Consistent marginals for the spin-½ XXZ chain

Each site n ∈ ℤ has a spin Sₙ of length ½ (ħ = 1), and

H = Σₙ [−(SˣₙSˣₙ₊₁ + SʸₙSʸₙ₊₁) − 0.5 SᶻₙSᶻₙ₊₁].

Bound the ground-state energy per site, e, by requiring a cluster's density matrix to look translation invariant.

Gaps and percentages come from the printed, rounded numbers.

On S₁…S₄, sharing each term equally among its copies gives

K = −(1/3) (Sˣ₁Sˣ₂ + Sʸ₁Sʸ₂ + Sˣ₂Sˣ₃ + Sʸ₂Sʸ₃ + Sˣ₃Sˣ₄ + Sʸ₃Sʸ₄) − (1/6) (Sᶻ₁Sᶻ₂ + Sᶻ₂Sᶻ₃ + Sᶻ₃Sᶻ₄),

whose translates add up to H. The sectors of K begin at −0.303284 for total Sᶻ = 0 (6 states), −0.255 for ±1 (4) and −0.125 for ±2 (1). The lowest is a root of 1536λ³ − 192λ² − 216λ − 5. So e ≥ −0.30329 (bounds are verified and rounded outwards). Averaged over translations, the true state has the same reduced density matrix (marginal) on S₁S₂S₃ and S₂S₃S₄, and minimizing ⟨K⟩ under that condition raises the bound to −0.29654. To see what matters, each row below requires one more operator to have the same mean on all its copies in the cluster. Each was picked for its gain and simplicity, from up to 13 tried at that step.

operator | copies' means in the previous optimal density matrix | e ≥ | part of the full gain so far
SˣₙSˣₙ₊₁ + SʸₙSʸₙ₊₁ | 0.41, 0.27, 0.41 | −0.29654 | 100%

The multipliers of these conditions add terms that cancel between translates. Rounded, they give the certificate

K′ = −0.25 (Sˣ₁Sˣ₂ + Sʸ₁Sʸ₂) − 0.5 (Sˣ₂Sˣ₃ + Sʸ₂Sʸ₃) − 0.25 (Sˣ₃Sˣ₄ + Sʸ₃Sʸ₄) − 0.125 Sᶻ₁Sᶻ₂ − 0.25 Sᶻ₂Sᶻ₃ − 0.125 Sᶻ₃Sᶻ₄.

On ↑↑↓↓, ↑↓↑↓, ↑↓↓↑, ↓↑↑↓, ↓↑↓↑, ↓↓↑↑ the matrix is [[0, −0.25, 0, 0, 0, 0], [−0.25, 0.125, −0.125, −0.125, 0, 0], [0, −0.125, 0, 0, −0.125, 0], [0, −0.125, 0, 0, −0.125, 0], [0, 0, −0.125, −0.125, 0.125, −0.25], [0, 0, 0, 0, −0.25, 0]]. The sectors of K′ begin at (1 − √33)/16 ≈ −0.29654 for total Sᶻ = 0, −0.265 for ±1 and −0.125 for ±2. So e ≥ −0.29654.

On S₁…S₅, equal shares give −0.28775, and equal marginals on S₁…S₄ and S₂…S₅ give −0.28413.

operator | copies' means in the previous optimal density matrix | e ≥ | part of the full gain so far
SˣₙSˣₙ₊₁ + SʸₙSʸₙ₊₁ | 0.373, 0.297, 0.297, 0.373 | −0.28417 | 99%

Rounded, the multipliers of these conditions give

K″ = −0.2 (Sˣ₁Sˣ₂ + Sʸ₁Sʸ₂) − 0.3 (Sˣ₂Sˣ₃ + Sʸ₂Sʸ₃) − 0.3 (Sˣ₃Sˣ₄ + Sʸ₃Sʸ₄) − 0.2 (Sˣ₄Sˣ₅ + Sʸ₄Sʸ₅) − 0.12 Sᶻ₁Sᶻ₂ − 0.13 Sᶻ₂Sᶻ₃ − 0.13 Sᶻ₃Sᶻ₄ − 0.12 Sᶻ₄Sᶻ₅.

The sectors of K″ begin at −0.284171 for total Sᶻ = ±½, −0.240 for ±3/2 and −0.125 for ±5/2. So e ≥ −0.28418. The last row's −0.28417 uses the multipliers before rounding, and the full −0.28413 uses all the conditions, in separate certificates.

Matrix-product states of bond dimension χ give e ≤ −0.2721 (χ = 2), −0.2741 (χ = 4), −0.2744 (χ = 8) and −0.2745 (χ = 16 to 32). The best product state found has −0.2500, so the correlation energy is about 0.0245. The table's three lower bounds impose no condition, equal means for the terms of H, and equal marginals. The gap from the third to −0.2745 is given relative to the correlation energy.

cluster | states | no condition | terms of H | marginals | gap | time
S₁S₂ | 4 | −0.375 | −0.375 | −0.375 | 410% | 0.3 s
S₁S₂S₃ | 8 | −0.29654 | −0.29654 | −0.29654 | 90% | 0.02 s
S₁…S₄ | 16 | −0.30329 | −0.29654 | −0.29654 | 90% | 0.02 s
S₁…S₅ | 32 | −0.28775 | −0.28414 | −0.28413 | 39% | 0.03 s
S₁…S₆ | 64 | −0.291 | −0.28413 | −0.28413 | 39% | 0.04 s
S₁…S₇ | 128 | −0.2841 | −0.2799 | −0.2799 | 22% | 0.1 s
S₁…S₈ | 256 | −0.286 | −0.2799 | −0.2799 | 22% | 1 s

Hence −0.2799 ≤ e ≤ −0.2745. The lower bound comes from the marginals on S₁…S₈, by a separate certificate that is not printed. On S₁…S₈, operators outside H add nothing to the digits of −0.2799.

uncertified mean | optimum on 4 spins | on 8 | trial state
SˣₙSˣₙ₊₁ + SʸₙSʸₙ₊₁ | 0.348 | 0.319 | 0.311
SᶻₙSᶻₙ₊₁ | −0.103 | −0.079 | −0.072

The optimum has entropy under 0.01 bits on S₁…S₄ but 1.00 on S₁S₂S₃, a drop that no translation-invariant state can have. On S₁…S₈ the drop is 1.0 bits.

With coefficient g on O = SᶻₙSᶻₙ₊₁, equal marginals within S₁…S₇ and freshly optimized trial states with χ ≤ 16 give:

g | e ≥ | e ≤ | product state | gap | ⟨O⟩ at the optimum | in the trial state
−0.25 | −0.3016 | −0.2946 | −0.2500 | 16% | −0.094 | −0.088
−0.5 | −0.2799 | −0.2745 | −0.2500 | 22% | −0.079 | −0.072
−0.75 | −0.2623 | −0.2588 | −0.2500 | 40% | −0.061 | −0.052
−1 | −0.250001 | −0.249999 | −0.250000 | too little correlation energy | 0.083 | 0.001
−1.5 | −0.375001 | −0.374999 | −0.375000 | too little correlation energy | 0.250 | 0.250